A nuclear rotor with a frozen quasiparticle at spin 25/2: bounds from sums of squares

A rigid core with rotational constants a_k = 2, 3, 5 carries a fixed angular momentum j = (0, 0, 11/2). Its energy is Σ a_k (S_k − j_k)², less the constant 151.25. On the 26 states of S = 25/2, with [S_x, S_y] = iS_z,
H = 2 S_x² + 3 S_y² + 5 S_z² − 55 S_z.
Bound the lowest eigenvalue E.

Bounds are rounded outwards (lower ones down, upper ones up). Gaps and percentages come from the printed numbers, unless stated otherwise.

A coherent state along the unit vector n has ⟨S_x²⟩ = 150 n_x² + 6.25, so ⟨H⟩ = 300 n_x² + 450 n_y² + 750 n_z² − 687.5 n_z + 62.5. At n = (0.645, 0, √0.583975), E ≤ 99.914. At the unrounded minimum the curvatures of ⟨H⟩/S are 24.00 and 29.99, so harmonic fluctuations would lower its 99.9132 by (√29.99 − √24.00)²/4, to 99.8299 (uncertified). With m the projection on the unrounded best n, the states m = 23/2 and 21/2 lie 27.0 and 55.2 above m = 25/2, and |⟨25/2|H|21/2⟩| ≈ 2.16. Mixing m ≥ 21/2 gives E ≤ 99.8226, m ≥ 17/2 gives E ≤ 99.8087 and m ≥ 9/2 gives E ≤ 99.8085.

Berezin–Lieb. H is an integral over coherent-state projectors, which resolve the identity, of a function found by S_x → 13.5 n_x and S_x² → 13.5·14 n_x² − 6.75. So E is at least that function's minimum on the sphere. The function is 378 n_x² + 567 n_y² + 945 n_z² − 742.5 n_z − 67.5. Adding −378 (n² − 1) and completing squares, E ≥ −67.5 + 378 − 371.25²/567 ≥ 67.419.

Real squares. Adding −2 times the Casimir S_x² + S_y² + S_z² = 168.75 gives H − 337.5 = S_y² + 3 S_z² − 55 S_z. Completing each square, E ≥ 337.5 − 27.5²/3 ≥ 85.416. Equality would need the sharp values S_y = 0 and S_z ≈ 9.17, against ΔS_x ΔS_y ≥ |⟨S_z⟩|/2 ≈ 4.585.

Complex squares are positive too, and bring in the commutators:
A = 0.00291 S_x + 0.054 iS_y, A†A = 0.0000084681 S_x² + 0.002916 S_y² − 0.00015714 S_z,
B = 3.00291 S_z − 27.473, B†B = 9.0174684681 S_z² − 164.99789286 S_z + 754.765729.
With −1.99709 times the Casimir,
H − 337.0089375 = 0.00291 S_x² + 1.00291 S_y² + 3.00291 S_z² − 55 S_z = A†A/0.00291 + B†B/3.00291 + r S_y² − 27.473²/3.00291,
where r = 1.00291 − 0.054²/0.00291 ≈ 0.00085 > 0. So E ≥ 337.0089375 − 27.473²/3.00291 ≥ 85.664.

Diagonalization gives E ≤ 99.80165, which is about 0.112 below the best coherent state's 99.9132. Gaps are shares of that 0.112. The ground state's unrounded moments give ⟨A†A/0.00291⟩ ≈ 6.8, ⟨B†B/3.00291⟩ ≈ 7.4 and ⟨r S_y²⟩ ≈ 0.0060. The harmonic estimate is too high by 25%. The best sums of squares of polynomials of degree d in the spin give these bounds, beside the (uncertified) moments of their dual solutions. Each row has its own certificate, which isn't printed, so d = 1 can beat the rounded squares above.
d | operators | E ≥ | gap | ⟨S_x²⟩ | ⟨S_y²⟩ | ⟨S_z²⟩ | ⟨S_z⟩ | time
1 | 4 | 85.66437 | 12623% | 84.80 | 0.25 | 83.70 | 9.15 | 20 ms
2 | 9 | 99.64599 | 139% | 69.00 | 7.55 | 92.20 | 9.49 | 60 ms
3 | 16 | 99.78409 | 16% | 68.90 | 7.05 | 92.80 | 9.51 | 0.2 s
4 | 25 | 99.80114 | 0.46% | 68.96 | 7.07 | 92.72 | 9.51 | 0.4 s
exact | – | 99.80164 | – | 68.97 | 7.08 | 92.71 | 9.51 | –

For other spins, with the linear terms multiplied by S/12.5, the energy, that scale and each method's gap are below. The row S = 25/2 uses the figures above, and the others unrounded ones.
S | E ≤ | scale | Berezin–Lieb | real squares | d = 1 | d = 2
3 | 12.340 | 0.237 | 3909% | 1209% | 1138% | 0.016%
6 | 32.528 | 0.113 | 14870% | 5871% | 5682% | 11%
25/2 | 99.802 | 0.112 | 28913% | 12844% | 12623% | 139%
25 | 320.789 | 0.300 | 20718% | 9716% | 9627% | 43%
50 | 1125.233 | 0.693 | 17513% | 8448% | 8408% | 15%